Relaxation rate of the East model with a softened constraint

In equilibrium the sites of an infinite chain independently hold 0 or 1, with probabilities 1/2 and 1/2. Site i is redrawn at rate 1 if site i + 1 is 1, and at rate 1/4 otherwise. Bound the generator's gap Δ.

All bounds are rounded outwards (lower ones down, upper ones up). The percentage width comes from the printed bounds, as does the percentage after “at least”, which is rounded down.

Minus the generator is H = Σhᵢ, where hᵢ = g(1 − average over site i), and the rate g depends on the context, which is written with a dot for that site. Comparison with independent sites gives Δ ≥ 1/4.

On 2 free sites (in parentheses) between fixed ones, the nonzero blocks of H are
(00,01,10,11)0: [[2,−1,−1,0], [−1,5,0,−4], [−1,0,2,−1], [0,−4,−1,5]]/8, characteristic polynomial x(4x − 1)(32x² − 48x + 13), eigenvalues 0, 1/4, (6 − √10)/8, (6 + √10)/8
(00,01,10,11)1: [[5,−4,−1,0], [−4,8,0,−4], [−1,0,5,−4], [0,−4,−4,8]]/8, eigenvalues 0, 1/2, 1, 7/4

On 3 free sites, the nonzero blocks of H are
(000,001,010,011,100,101,110,111)0: [[3,−1,−1,0,−1,0,0,0], [−1,6,0,−4,0,−1,0,0], [−1,0,6,−1,0,0,−4,0], [0,−4,−1,9,0,0,0,−4], [−1,0,0,0,3,−1,−1,0], [0,−1,0,0,−1,6,0,−4], [0,0,−4,0,−1,0,6,−1], [0,0,0,−4,0,−4,−1,9]]/8, characteristic polynomial x(4x − 1)(4x − 5)(32x² − 48x + 13)(128x³ − 384x² + 304x − 69), eigenvalues 0, 1/4, (6 − √10)/8, 0.412, 0.690, …
(000,001,010,011,100,101,110,111)1: [[6,−4,−1,0,−1,0,0,0], [−4,9,0,−4,0,−1,0,0], [−1,0,9,−4,0,0,−4,0], [0,−4,−4,12,0,0,0,−4], [−1,0,0,0,6,−4,−1,0], [0,−1,0,0,−4,9,0,−4], [0,0,−4,0,−1,0,9,−4], [0,0,0,−4,0,−4,−4,12]]/8, characteristic polynomial x(2x − 1)(x − 1)(4x − 5)(4x − 7)(32x³ − 144x² + 181x − 54), eigenvalues 0, 0.433, 1/2, 1, 5/4, …

A short certificate, checked exactly, is M = {h₁,h₂} + ΣᵢΣ_P aᵢ(P) g(P) Pᵢ ≥ 0, where h = Σg(P) P, with one projector P for each context:
context | g | a₁, a₂ | g − Σa
·0 | 1/4 | −0.07, 0.01 | 0.31
·1 | 1 | 0.6, 0.09 | 0.31
The anticommutators have total weight 1 at distance 1, as in H², and farther terms commute and have products ≥ 0. So the translates of M add up to at most H² − 0.31H, and Δ ≥ 0.31.

Upper bounds. A test function Σₓe^(ikx)uₓ gives Δ ≤ f/S, its Dirichlet form over its variance, per site. Below, [w] is 1 where the string w occurs and 0 elsewhere. For u = [00] at k = 0, f sums probability × rate × |change|² over one direction of each move that contributes: 0(1→0)0 1/8 × 1/8 × 4; 0(1→0)1 1/8 × 1/2 × 1; 1(1→0)0 1/8 × 1/8 × 1. S is the Fourier sum of the covariances at all distances. The best few distinct bounds from each length of string, with k the best multiple of π/2 or π/3 for each u:
u | mean | covariance at distance 0, 1, … | k | S | f | Δ ≤
[0] | 1/2 | 1/4 | 0 | 1/4 | 5/32 | 5/8
[00] | 1/4 | 3/16, 1/16 | 0 | 5/16 | 9/64 | 9/20
[01] | 1/4 | 3/16, −1/16 | π | 5/16 | 21/64 | 21/20
[000] | 1/8 | 7/64, 3/64, 1/64 | 0 | 15/64 | 7/64 | 7/15
[100] | 1/8 | 7/64, −1/64, −1/64 | π/2 | 9/64 | 5/64 | 5/9
[0000] | 1/16 | 15/256, 7/256, 3/256, 1/256 | 0 | 37/256 | 39/512 | 39/74
[00000] | 1/32 | 31/1024, 15/1024, 7/1024, 3/1024, … | 0 | 83/1024 | 101/2048 | 101/166
[000000] | 1/64 | 63/4096, 31/4096, 15/4096, 7/4096, … | 0 | 177/4096 | 249/8192 | 83/118
Optimizing u on 2, 3, 7, 9 sites (2, 4, 64, 256 parameters, 0.6 s) gives Δ ≤ 0.450, 0.4276, 0.424920, 0.424920.

Lower bounds. Let εₘ be the least nonzero level of m consecutive terms with the worst fixed boundary. Terms more than 1 apart commute, so their products are ≥ 0, and ‖h‖ ≤ 1. Squaring the block and adding its translates, as Knabe did, then gives Δ ≥ (mεₘ − 1)/(m − 1). Gosset and Mozgunov's weights j(m + 1 − j) on the terms give (275/288)(ε₉ − 3/55) at m = 9. More flexibly, a semidefinite program makes Σᵢⱼhᵢhⱼ/(m − |i − j|) − γΣhᵢ/m + Y⊗1 − 1⊗Y ≥ 0 on the block, where Y acts on the excited states of m − 1 terms, within each class of strings that they connect. Over all translates Y cancels and only distant products are missing, so H² ≥ γH and Δ ≥ γ.
m | largest matrix | εₘ ≥ | that boundary | Knabe | Gosset–Mozgunov | unknowns in Y | γ | seconds
2 | 4 | 1/4 | …0 | none | none | 2 | 0.327 | 0.01
3 | 8 | 1/4 | …0 | none | none | 12 | 0.4199 | 0.01
4 | 16 | 1/4 | …0 | none | 5/84 | 56 | 0.42450 | 0.02
5 | 32 | 1/4 | …0 | 1/16 | 0.117 | 240 | 0.424890 | 0.06
6 | 64 | 1/4 | …0 | 1/10 | 4/27 | – | not run | <0.01
7 | 128 | 0.249999 | …0 | 0.124 | 0.166 | – | not run | 0.02
8 | 256 | 0.249999 | …0 | 0.142 | 0.178 | – | not run | 0.07
9 | 512 | 0.249999 | …0 | 0.156 | 0.186 | – | not run | 0.4

What mattered at m = 5. Each version of that inequality is limited by a worst block state (uncertified), whose products at distance 0, 1, … add up to about the best γ, in units of its energy. With Y = 0 it has ≈0, ≈0, ≈0, ≈0, 100% of its energy on successive terms, whereas Y forces equal shares.
version | % of its energy in the leading contexts | products by distance | γ
Y = 0 | ·0: 100 | 0.250, ≈0, ≈0, ≈0, ≈0 | 0.249
no products beyond distance 1 | ·0: 82, ·1: 18 | 0.387, −0.009 | 0.378
full | ·0: 67, ·1: 33 | 0.500, −0.100, 0.023, 0.002, 0.0001 | 0.424890

So 0.424890 ≤ Δ ≤ 0.424920, a width of 0.0071% of the upper bound. The level ε₉ ≤ 0.250001, with ≈0, ≈0, ≈0, ≈0, ≈0, ≈0, ≈0, ≈0, 100% of its energy on successive terms, lies at least 41% below Δ: the ends put it inside the bulk gap.